A sum of squares for a Heisenberg magnet on an open ladder of four rungs

Site i has spin sᵢ and spin vector Sᵢ (ħ = 1). Enclose the lowest eigenvalue E₀ of
  (a) H = S₁·S₂ + 3S₁·S₃ + 3S₂·S₄ + S₃·S₄ + S₃·S₅ + S₄·S₆ + S₅·S₆ + 3S₅·S₇ + 3S₆·S₈ + S₇·S₈, with all spins 1/2
  (b) H = 2S₁·S₂ + 2S₁·S₃ + 2S₂·S₄ + 2S₃·S₄ + S₃·S₅ + S₄·S₆ + S₅·S₆ + S₅·S₇ + S₆·S₈ + 2S₇·S₈, with all spins 1/2

Bounds are rounded outwards (lower ones down, upper ones up). Percentages come from the rounded numbers as printed.

(a) The aim is to write the energy as a constant plus squares A†A, whose means cannot be negative. Write [i j] for 4Sᵢ·Sⱼ. For spins ½, [i j]² = 3 − 2[i j] and [i j][j k] + [j k][i j] = 2[i k]. H is unchanged by the site permutations (1 2)(3 4)(5 6)(7 8) and (1 7)(2 8)(3 5)(4 6). Average the ground state over the group that these generate, and write ≃ between operators that then have equal means. Let K = 4H ≃ 2[1 2] + 12[1 3] + 2[3 4] + 2[3 5], and take
  A₁ = 10 + 3[1 3] + [3 4] + [3 5]
    A₁² = 133 + 42[1 3] + 18[3 4] + 18[3 5] + 6[1 4] + 6[1 5] + 2[4 5] ≃ 133 + 42[1 3] + 18[3 4] + 18[3 5] + 6[1 4] + 6[1 5] + 2[3 6]
  A₂ = 10 + 3[5 7] + [7 8]
    A₂² = 130 + 42[5 7] + 18[7 8] + 6[5 8] ≃ 130 + 42[1 3] + 18[1 2] + 6[1 4]
  A₃ = 10 − [3 7] + 3[5 7] − [6 7]
    A₃² = 133 − 22[3 7] + 42[5 7] − 22[6 7] − 6[3 5] + 2[3 6] − 6[5 6] ≃ 133 − 22[1 5] + 42[1 3] − 22[1 4] − 6[3 5] + 2[3 6] − 6[3 4]
Let W = 11A₁² + 10A₂² + 3A₃², and compare it with the energy term by term:
operator | coefficient in W | in 90K
[1 2] | 10·18 = 180 | 180
[1 3] | 11·42 + 10·42 + 3·42 = 1008 | 1080
[3 4] | 11·18 + 3·(−6) = 180 | 180
[3 5] | 11·18 + 3·(−6) = 180 | 180
[1 4] | 11·6 + 10·6 + 3·(−22) = 60 | 0
[1 5] | 11·6 + 3·(−22) = 0 | 0
[3 6] | 11·2 + 3·2 = 28 | 0
1 | 11·133 + 10·130 + 3·133 = 3162 | 0
So 90K ≃ W − 3162 + 72[1 3] − 60[1 4] − 28[3 6]. As ⟨W⟩ ≥ 0 and each bracket is −3 or 1, 4E₀ ≥ (−3162 − 216 − 60 − 28)/90 = −1733/45 ≥ −38.5112.

For an upper bound, take a + 4b + c, where a = (1,2)(3,4)(5,7)(6,8), b = (1,3)(2,4)(5,7)(6,8), c = (1,3)(2,4)(5,6)(7,8) are products of singlets (↑↓ − ↓↑)/√2. Between two of them, Sᵢ·Sⱼ is −3/4 or 3/4 times the overlap if their bonds link i to j in an odd or even number of steps, and otherwise 0. So
  ⟨a|H|a⟩ = (3/4)(−1 − 1 − 3 − 3) = −6
  ⟨a|b⟩ = 1/2, ⟨a|H|b⟩ = (3/8)(−1 − 3 − 3 − 1 − 3 − 3) = −21/4
  ⟨a|c⟩ = 1/4, ⟨a|H|c⟩ = (3/16)(−1 − 3 − 3 − 1 − 1 − 3 − 3 − 1) = −3
  ⟨b|H|b⟩ = (3/4)(−3 − 3 − 3 − 3) = −9
  ⟨b|c⟩ = 1/2, ⟨b|H|c⟩ = (3/8)(−3 − 3 − 1 − 3 − 3 − 1) = −21/4
  ⟨c|H|c⟩ = (3/4)(−3 − 3 − 1 − 1) = −6
and ⟨H⟩ = [−6 + 8·(−21/4) + 2·(−3) + 16·(−9) + 8·(−21/4) − 6]/[1 + 8·(1/2) + 2·(1/4) + 16 + 8·(1/2) + 1] = −492/53 ≤ −9.2830.

Hence −9.6278 ≤ E₀ ≤ −9.2830, a gap of 3.7% of the trial energy's depth below the spectrum's mean (at 0). Numerically (uncertified) E₀ ≈ −9.3641, so the lower bound has 76% of the slack.

(b) H is unchanged by the site permutation (1 2)(3 4)(5 6)(7 8). Average the ground state over the group that this generates, and write ≃ between operators that then have equal means. Let K = 4H ≃ 2[1 2] + 4[1 3] + 2[3 4] + 2[3 5] + [5 6] + 2[5 7] + 2[7 8], and take
  A₁ = 6 + [5 7] + 2[7 8]
    A₁² = 51 + 10[5 7] + 16[7 8] + 4[5 8]
  A₂ = 11 + 2[3 5] + 3[5 6] + 2[5 7]
    A₂² = 172 + 36[3 5] + 48[5 6] + 36[5 7] + 12[3 6] + 8[3 7] + 12[6 7] ≃ 172 + 36[3 5] + 48[5 6] + 36[5 7] + 12[3 6] + 8[3 7] + 12[5 8]
  A₃ = 8 + 2[1 3] + 2[3 4] + [3 5]
    A₃² = 91 + 24[1 3] + 24[3 4] + 14[3 5] + 8[1 4] + 4[1 5] + 4[4 5] ≃ 91 + 24[1 3] + 24[3 4] + 14[3 5] + 8[1 4] + 4[1 5] + 4[3 6]
  A₄ = 4 + [1 2] + [1 3]
    A₄² = 22 + 6[1 2] + 6[1 3] + 2[2 3] ≃ 22 + 6[1 2] + 6[1 3] + 2[1 4]
Let W = 6A₁² + A₂² + 4A₃² + 16A₄²:
operator | in W | in 48K
[1 2] | 16·6 = 96 | 96
[1 3] | 4·24 + 16·6 = 192 | 192
[3 4] | 4·24 = 96 | 96
[3 5] | 36 + 4·14 = 92 | 96
[5 6] | 48 | 48
[5 7] | 6·10 + 36 = 96 | 96
[7 8] | 6·16 = 96 | 96
[5 8] | 6·4 + 12 = 36 | 0
[3 6] | 12 + 4·4 = 28 | 0
[3 7] | 8 | 0
[1 4] | 4·8 + 16·2 = 64 | 0
[1 5] | 4·4 = 16 | 0
1 | 6·51 + 172 + 4·91 + 16·22 = 1194 | 0
So 48K ≃ W − 1194 + 4[3 5] − 36[5 8] − 28[3 6] − 8[3 7] − 64[1 4] − 16[1 5]. Thus 4E₀ ≥ (−1194 − 12 − 36 − 28 − 8 − 64 − 16)/48 = −679/24 ≥ −28.2917.

For an upper bound, take 3a + 4b + 2c + 2d, where a = (1,2)(3,4)(5,6)(7,8), b = (1,3)(2,4)(5,6)(7,8), c = (1,2)(3,4)(5,7)(6,8), d = (1,2)(3,5)(4,6)(7,8). So
  ⟨a|H|a⟩ = (3/4)(−2 − 2 − 1 − 2) = −21/4
  ⟨a|b⟩ = 1/2, ⟨a|H|b⟩ = (3/8)(−2 − 2 − 2 − 2 − 1 − 2) = −33/8
  ⟨a|c⟩ = 1/2, ⟨a|H|c⟩ = (3/8)(−2 − 2 − 1 − 1 − 1 − 2) = −27/8
  ⟨a|d⟩ = 1/2, ⟨a|H|d⟩ = (3/8)(−2 − 2 − 1 − 1 − 1 − 2) = −27/8
  ⟨b|H|b⟩ = (3/4)(−2 − 2 − 1 − 2) = −21/4
  ⟨b|c⟩ = 1/4, ⟨b|H|c⟩ = (3/16)(−2 − 2 − 2 − 2 − 1 − 1 − 1 − 2) = −39/16
  ⟨b|d⟩ = 1/4, ⟨b|H|d⟩ = (3/16)(−2 − 2 − 2 − 2 − 1 − 1 − 1 − 2) = −39/16
  ⟨c|H|c⟩ = (3/4)(−2 − 2 − 1 − 1) = −9/2
  ⟨c|d⟩ = 1/4, ⟨c|H|d⟩ = (3/16)(−2 − 2 − 1 − 1 − 1 − 1 − 1 − 2) = −33/16
  ⟨d|H|d⟩ = (3/4)(−2 − 1 − 1 − 2) = −9/2
and ⟨H⟩ = [9·(−21/4) + 24·(−33/8) + 12·(−27/8) + 12·(−27/8) + 16·(−21/4) + 16·(−39/16) + 16·(−39/16) + 4·(−9/2) + 8·(−33/16) + 4·(−9/2)]/[9 + 24·(1/2) + 12·(1/2) + 12·(1/2) + 16 + 16·(1/4) + 16·(1/4) + 4 + 8·(1/4) + 4] = −1767/268 ≤ −6.5932.

Hence −7.0730 ≤ E₀ ≤ −6.5932, a gap of 7.3% of the trial energy's depth below the spectrum's mean (at 0). Numerically E₀ ≈ −6.7777, so the lower bound has 62% of the slack.